A one-dimensional cluster A₂B₂ with contact forces

The real line holds two bosons A of mass 1 and two bosons B of mass 1. H = Σpᵢ²/2mᵢ + Σgᵢⱼδ(xᵢ − xⱼ) over six pairs (ħ = 1), where g(AA) = −1, g(AB) = −2 and g(BB) = −2. Is A₂B₂ stable, and where is the bottom E of its spectrum?

Decimal bounds, including those on the margin of stability, are rounded outwards (lower ones down, upper ones up). Percentages come from the printed bounds.

A pair of reduced mass μ has the cusp exp(−κ|x|), with κ = −μg: κ(AA) = 1 × 1/2 = 1/2, κ(AB) = 2 × 1/2 = 1 and κ(BB) = 2 × 1/2 = 1. So A₂ is bound at −½ × 1/2 × 1 = −1/4, AB is bound at −½ × 1 × 2 = −1 and B₂ is bound at −½ × 1 × 2 = −1.

Hall–Post: the internal kinetic energy is the sum of the pairs' relative ones with weights (mᵢ + mⱼ)/4, and each weight divides that pair's energy. That gives E ≥ −(1/4)/(1/2) − 4 × 1/(1/2) − 1/(1/2) = −21/2 = −10.5000.

Barta: E is at least the least Hψ/ψ of any positive ψ. The product ψ of the six cusps cancels every δ, and decays in each gap at the rate a = Σκ of the pairs spanning it. With vᵢ = −∂ᵢ ln ψ/mᵢ, the four orderings up to reflection have
ordering | a | v | Hψ/ψ = −Σ½mv² | probability
AABB | 5/2, 4, 3 | −5/2, −3/2, 1, 3 | −25/8 − 9/8 − 1/2 − 9/2 = −37/4 | 105/347
ABAB | 5/2, 7/2, 3 | −5/2, −1, 1/2, 3 | −25/8 − 1/2 − 1/8 − 9/2 = −33/4 | 120/347
ABBA | 5/2, 7/2, 5/2 | −5/2, −1, 1, 5/2 | −25/8 − 1/2 − 1/2 − 25/8 = −29/4 | 72/347
BAAB | 3, 7/2, 3 | −3, −1/2, 1/2, 3 | −9/2 − 1/8 − 1/8 − 9/2 = −37/4 | 50/347
The least value, in AABB and BAAB, proves E ≥ −37/4 = −9.2500. The probabilities go as 1/Πa, halved for ABBA and BAAB with no separate mirror image, and averaging gives E ≤ −11783/1388 ≤ −8.4891.

The v need not be a gradient. Squaring ∂ᵢ + mᵢvᵢ proves E ≥ −max Σ½mv² whenever the separation speeds of two neighbours, before and after their exchange, add up to at least −2g: 2 for AA, 4 for AB and 4 for BB. The optimum rounds to this, with v reversed and negated in mirror images.
ordering | v | Σ½mv²
AABB | −2.4, −1.4, 0.91, 2.91 | 8.5081
ABAB | −2.62, −1, 0.69, 2.95 | 8.5215
ABBA | −2.74, −1, 1, 2.74 | 8.5076
BAAB | −2.88, −0.5, 0.5, 2.88 | 8.5444
In ABAB, for instance, AB has 1.62 + 2.38 = 4 with BAAB, BA has 1.69 + 2.31 = 4 with AABB and AB has 2.26 + 1.74 = 4 with ABBA. Hence E ≥ −8.5444.

For an upper bound, let the rate in a gap depend freely on the two groups that it separates: a = 2.6 for A–AB₂, 2.9 for B–A₂B, 3.9 for A₂–B₂ and 3.6 for AB–AB.
ordering | probability, rounded to sum to 1 | v | Σ½mv² | contacts Σga
AABB | 0.3152 | −2.6, −1.3, 1, 2.9 | 8.930 | −2.6 − 7.8 − 5.8 = −16.2
ABAB | 0.3414 | −2.6, −1, 0.7, 2.9 | 8.330 | −5.2 − 7.2 − 5.8 = −18.2
ABBA | 0.1904 | −2.6, −1, 1, 2.6 | 7.760 | −5.2 − 7.2 − 5.2 = −17.6
BAAB | 0.1530 | −2.9, −0.7, 0.7, 2.9 | 8.900 | −5.8 − 3.6 − 5.8 = −15.2
The unrounded entries give E ≤ −8.4985, and sums of 3, 8 and 24 such functions, with identical particles told apart and then symmetrized, give −8.5064, −8.5080 and −8.5088 (0.51 s).

Against E ≤ −8.5088, relative gaps are 23% for Hall–Post, 8.7% for Barta and 0.11% for the unrounded v, whose bound is −8.5182 (6 ms). Uncertified, the optimum's multipliers (and the trial state) give probability 0.340 (0.343) to ABAB, 0.323 (0.317) to AABB and 0.182 (0.190) to ABBA, the trial state's three likeliest orderings, while ⟨δ⟩ is 1.30 (1.32) for AA, 1.56 (1.56) for AB and 1.62 (1.62) for BB.

The same bound on the fragments gives thresholds of −4 for A + AB₂, at least −2.8728 for B + A₂B, −2 for AB + AB and −5/4 for A₂ + B₂. So A₂B₂ is stable, by at least 4.5088 and at most 4.5182, against A + AB₂.